Ground state of a quantum graph with two independent loops and five Dirichlet ends

The wires are AB, AC, BE, CD, DE, EF, FG, FH, GI, HI, HK, IJ, AO, BO, CO, DO, GO of length 1. On each, the Hamiltonian is −d²/dx². At an end marked O, ψ = 0. At the vertices A to K, ψ is continuous and its outgoing slopes add up to zero. Bound the lowest level λ₁.

Bounds are rounded outwards (lower ones down, upper ones up), and the tabulated energies are rounded up. Gaps come from the printed bounds.

The total length is 17, and cutting HK or IJ would isolate a part from O, so rearrangement onto an interval with one free end gives λ₁ ≥ π²/1156 ≥ 0.00853.

The torsion function w solves −w″ = 1. Its vertex values, named after the vertices, obey Σ(own − neighbour's)/ℓ = Σℓ/2, summed over a vertex's wires, of lengths ℓ:

6A − 2B − 2C = 3
−2A + 6B − 2E = 3
−2A + 6C − 2D = 3
−2C + 6D − 2E = 3
−2B − 2D + 6E − 2F = 3
−2E + 6F − 2G − 2H = 3
−2F + 6G − 2I = 3
−2F + 6H − 2I − 2K = 3
−2G − 2H + 6I − 2J = 3
−2I + 2J = 1
−2H + 2K = 1

So (A, B, C, D, E, F, G, H, I, J, K) = (178, 227, 178, 227, 374, 539, 437, 677, 643, 686, 720)/86.

wire | ℓ | w, with x from the first end | maximum | ∫w | ∫w²
AB | 1 | 89/43 + 46x/43 − x²/2 | 2.640 at B | 2.438 | 5.97
AC | 1 | 89/43 + x/2 − x²/2 | 2.195 at x = 1/2 | 2.153 | 4.64
BE | 1 | 227/86 + 95x/43 − x²/2 | 187/43 at E | 3.578 | 13.04
CD | 1 | 89/43 + 46x/43 − x²/2 | 2.640 at D | 2.438 | 5.97
DE | 1 | 227/86 + 95x/43 − x²/2 | 187/43 at E | 3.578 | 13.04
EF | 1 | 187/43 + 104x/43 − x²/2 | 6.267 at F | 5.391 | 29.38
FG | 1 | 539/86 − 59x/86 − x²/2 | 6.267 at F | 5.758 | 33.27
FH | 1 | 539/86 + 181x/86 − x²/2 | 7.872 at H | 7.153 | 51.38
GI | 1 | 437/86 + 249x/86 − x²/2 | 7.477 at I | 6.362 | 40.96
HI | 1 | 677/86 + 9x/86 − x²/2 | 7.878 at x = 9/86 | 7.758 | 60.20
HK | 1 | 677/86 + x − x²/2 | 360/43 at K | 8.205 | 67.35
IJ | 1 | 643/86 + x − x²/2 | 343/43 at J | 7.810 | 61.02
AO | 1 | 89/43 − 135x/86 − x²/2 | 89/43 at A | 1.118 | 1.61
BO | 1 | 227/86 − 92x/43 − x²/2 | 2.640 at B | 1.403 | 2.55
CO | 1 | 89/43 − 135x/86 − x²/2 | 89/43 at C | 1.118 | 1.61
DO | 1 | 227/86 − 92x/43 − x²/2 | 2.640 at D | 1.403 | 2.55
GO | 1 | 437/86 − 197x/43 − x²/2 | 5.081 at G | 2.624 | 9.04

For a positive function, the least value of −w″/w is a lower bound (Barta), so λ₁ ≥ 1/max w ≥ 0.1194. As a trial state, w gives λ₁ ≤ ∫w/∫w² ≈ 70.29/403.6, at most 0.1742.

Grounding one more vertex (ψ = 0 there) gives a lowest level of at most λ₂. The new torsion function peaks at 8.059 for A, 7.611 for B, 8.059 for C, 7.611 for D, 6 for E, 7/2 for F, 4.274 for G, 2.373 for H, 2.814 for I, 5.005 for J and 77/17 for K. With H grounded it has A = 197/118, B = 217/118, C = 197/118, D = 217/118, E = 277/118, F = 110/59, G = 103/59, I = 221/118, J = 140/59, K = 1/2 and peaks at J, so Barta gives λ₂ ≥ 0.421.

The energy of w is 70.29/403.6 ≈ 0.1742, and its variance is 17/403.6 − 0.1742² ≈ 0.0118. Temple's bound is 0.1742 − 0.0118/(0.421 − 0.1742), so λ₁ ≥ 0.1263, above Barta's 0.1194. Each further step solves −v″ = w and replaces w by v. The table gives its energy and variance, and Temple's bound both with λ₂ ≥ 0.421 and with λ₂ ≥ 0.649, which an exact count of levels proves.

step | upper | variance | lower, with 0.421 | with 0.649 | smaller gap/upper | time so far
1 | 0.1742 | 0.0118 | 0.1263 | 0.1493 | 14% | <1 ms
2 | 0.159889 | 0.000435 | 0.15822 | 0.15899 | 0.56% | 3 ms
3 | 0.1590731 | 2.53×10⁻⁵ | 0.158976 | 0.159021 | 0.033% | 6 ms
4 | 0.15902482 | 1.5×10⁻⁶ | 0.1590190 | 0.1590217 | 0.0020% | 9 ms